A sum of squares for two coupled anharmonic coordinates

(a) A particle in two dimensions has H = −∇² + V with V = 9x⁴ + x³y/4 + x²y² + y⁴/2 − y²/2 (ħ²/2m = 1). E₀ is its lowest energy. Enclose E₀ between a sum of squares and a Gaussian.
(b) As in (a), with V = 9x⁴ + x³y/4 + x²y² + y⁴ − y²/2.
(c) As in (a), with V = 9x⁴ + x³y/4 + x²y² + 4y⁴ − y²/2.

Bounds are rounded outwards (lower ones down, upper ones up). Gaps and percentages come from the rounded numbers as printed.

(a) For any real vector field W, H = ΣAᵢ†Aᵢ + U with Aᵢ = ∂ᵢ + Wᵢ and U = V + div W − |W|². So E₀ ≥ min U.

W = (x, y) has div W = 2 and |W|² = x² + y², so
  U = 9x⁴ + x³y/4 + x²y² + y⁴/2 − x² − 3y²/2 + 2
    = 9(x² + xy/72 − 1/18)² + (1/2)(y² − 3/2)² + (575/576)(xy + 4/575)² + 3897/4600
and E₀ ≥ 3897/4600 > 0.84.

W = (2x, y/2) has div W = 5/2 and |W|² = 4x² + y²/4, so
  U = 9x⁴ + x³y/4 + x²y² + y⁴/2 − 4x² − 3y²/4 + 5/2
    = 9(x² + xy/72 + y²/24 − 2/9)² + (31/64)(−xy/93 + y² − 56/93)² + (277/1116)(xy + 55/554)² + 8321/4432
and E₀ ≥ 8321/4432 > 1.87.

Upper bound. Let ψ² be Gaussian with covariance C = [[α, κ], [κ, β]] and mean 0, so that its kinetic energy is tr C⁻¹/4. Here ⟨V⟩ = 27α² + 3ακ/4 + αβ + 2κ² + 3β²/2 − β/2. With α = 1/6, β = 1/2 and κ = 0, E₀ ≤ (3/2 + 1/2) + (3/4 + 1/12 + 3/8 − 1/4) = 71/24 < 2.96.

So 1.87 ≤ E₀ ≤ 2.96, a gap of 36% of the zero-point energy (3.01). Numerically (uncertified) E₀ ≈ 2.888. On the same scale the lower bounds 0.84 and 1.87 miss it by 68% and 34%, and the upper by 2.4%.

(b) W = (x, y) has div W = 2 and |W|² = x² + y², so
  U = 9x⁴ + x³y/4 + x²y² + y⁴ − x² − 3y²/2 + 2
    = 9(x² + xy/72 + y²/36 − 1/18)² + (143/144)(−xy/286 + y² − 106/143)² + (285/572)(xy + 1/114)² + 1301/912
and E₀ ≥ 1301/912 > 1.42.

W = (2x, y) has div W = 3 and |W|² = 4x² + y², so
  U = 9x⁴ + x³y/4 + x²y² + y⁴ − 4x² − 3y²/2 + 3
    = 9(x² + xy/72 + y²/36 − 2/9)² + (143/144)(−xy/286 + y² − 100/143)² + (285/572)(xy + 29/570)² + 9433/4560
and E₀ ≥ 9433/4560 > 2.06.

Upper bound. Here ⟨V⟩ = 27α² + 3ακ/4 + αβ + 2κ² + 3β² − β/2. With α = 1/6, β = 1/3 and κ = 0, E₀ ≤ (3/2 + 3/4) + (3/4 + 1/18 + 1/3 − 1/6) = 29/9 < 3.23.

So 2.06 ≤ E₀ ≤ 3.23, a gap of 36% of the zero-point energy (3.21). Numerically (uncertified) E₀ ≈ 3.143. On the same scale the lower bounds 1.42 and 2.06 miss it by 54% and 34%, and the upper by 2.7%.

(c) W = (3x/2, 3y/2) has div W = 3 and |W|² = 9x²/4 + 9y²/4, so
  U = 9x⁴ + x³y/4 + x²y² + 4y⁴ − 9x²/4 − 11y²/4 + 3
    = 9(x² + xy/72 + y²/24 − 1/8)² + (255/64)(−xy/765 + y² − 31/85)² + (2279/9180)(xy + 126/2279)² + y²/4 + 5307/2279
and E₀ ≥ 5307/2279 > 2.32.

W = (2x, 3y/2) has div W = 7/2 and |W|² = 4x² + 9y²/4, so
  U = 9x⁴ + x³y/4 + x²y² + 4y⁴ − 4x² − 11y²/4 + 7/2
    = 9(x² + xy/72 + y²/24 − 2/9)² + (255/64)(−xy/765 + y² − 16/45)² + (2279/9180)(xy + 238/2279)² + y²/4 + 11619/4558
and E₀ ≥ 11619/4558 > 2.54.

Upper bound. Here ⟨V⟩ = 27α² + 3ακ/4 + αβ + 2κ² + 12β² − β/2. With α = 1/6, β = 1/4 and κ = 0, E₀ ≤ (3/2 + 1) + (3/4 + 1/24 + 3/4 − 1/8) = 47/12 < 3.92.

So 2.54 ≤ E₀ ≤ 3.92, a gap of 36% of the zero-point energy (3.83). Numerically (uncertified) E₀ ≈ 3.813. On the same scale the lower bounds 2.32 and 2.54 miss it by 39% and 33%, and the upper by 2.8%.